Quantum Max Cut on a graph with 7 vertices and 12 edges

On 7 qubits, hᵢⱼ = (1 − SWAPᵢⱼ)/2 projects on a singlet. Bound the top eigenvalue λ of Σ hᵢⱼ over the 12 edges 1–2, 1–4, 2–3, 2–4, 2–7, 3–4, 3–7, 4–5, 4–6, 5–6, 5–7, 6–7.

Bounds are rounded outwards (lower ones down, upper ones up). Percentages come from the printed bounds, and the share of λ that the matching achieves is rounded down.

Any state's score bounds λ from below. A maximum cut, {1,4,7} | {2,3,5,6}, misses 1–4, 2–3, 5–6, and scores 9/2 as a product state. Singlets on the matching 2–3, 4–6, 5–7 leave 1/4 on the other edges, and score 3 + 9/4 = 5.25.

From above, a star of d edges has Σh ≤ (d+1)/2, so the positive parts of 2⟨h⟩ − 1 form a fractional matching. Its dual, yᵢ + yⱼ ≥ 1 with y = 1/2 on every vertex, gives λ ≤ (12 + 3.5)/2 = 7.75.

Squares of Hermitian operators are nonnegative, and expand by h² = h and {hᵢⱼ, hᵢₖ} = (hᵢⱼ + hᵢₖ − hⱼₖ)/2.
  (2 − (h₃₄ + h₄₅ + h₄₆))² = 4 − 2(h₃₄ + h₄₅ + h₄₆) − 0.5(h₃₅ + h₃₆ + h₅₆), weight 3
  (3 − 2(h₁₂ + h₁₄ + h₂₄))² = 9 − 6(h₁₂ + h₁₄ + h₂₄), weight 1
  (3 − 2(h₂₃ + h₂₇ + h₃₇))² = 9 − 6(h₂₃ + h₂₇ + h₃₇), weight 1
  (3 − 2(h₅₆ + h₅₇ + h₆₇))² = 9 − 6(h₅₆ + h₅₇ + h₆₇), weight 1
The weighted sum is ≥ 0, with constant 3×4 + 9 + 9 + 9 = 39. Dropping non-edges, each coefficient of −h should reach 6:
  1–2: 6
  1–4: 6
  2–3: 6
  2–4: 6
  2–7: 6
  3–4: 3×2 = 6
  3–7: 6
  4–5, 4–6: 3×2 = 6
  5–6: 3×0.5 + 6 = 7.5
  5–7, 6–7: 6
So λ ≤ 39/6 = 6.5.

Diagonalization certifies 6.11130 ≤ λ ≤ 6.11131. Measured from the lower end, the stars are 27% off and these squares 6.4%. At level k of a hierarchy, a semidefinite program finds the best sum of squares of degree-k polynomials in Paulis or swaps:
  Pauli level 1 (16 moments): λ ≤ 8.0934, 32% off
  swap level 1 (81 moments): λ ≤ 6.1793, 1.1% off
  Pauli level 2 (81 moments): λ ≤ 6.1231, 0.19% off
  swap level 2 (141 moments, 1 s): λ ≤ 6.11131, <0.001% off

Uncertified ⟨h⟩ at swap level 1 (in brackets, the top eigenstate), for one edge of each symmetry class: 0.86 (0.91) on 1–2, 0.37 (0.37) on 1–4, 0.49 (0.51) on 2–3, 0.24 (0.18) on 2–4, 0.37 (0.27) on 2–7, 0.64 (0.62) on 3–4, 0.55 (0.55) on 3–7, 0.60 (0.66) on 4–5, 0.19 (0.00) on 5–6, 0.64 (0.70) on 5–7. The relaxation puts 7.547 on the 21 pairs within {1…7}, where a total spin ≥ 1/2 allows (7 − 1)(7 + 3)/8 = 7.5. That constraint alone gives 6.1751, closing 6% of the gap.

Total spin 7/2 scores 0. For each lower total spin S, the top eigenvalue, and its bound from swap level 1 with ⟨hS²⟩ = S(S+1)⟨h⟩ imposed:
  S = 5/2, irrep [6,1], dimension 7 − 1 = 6: x/2 ≈ 3.281, where x² − 9x + 16 = 0; bound 3.281
  S = 3/2, irrep [5,2], dimension 21 − 7 = 14: 5.516; bound 5.517
  S = 1/2, irrep [4,3], dimension 35 − 21 = 14: 6.111; bound 6.136
Only S = 1/2 has a bound reaching λ.

By the printed squares alone, the matching achieves 5.25/6.5 ≥ 80.7% of λ.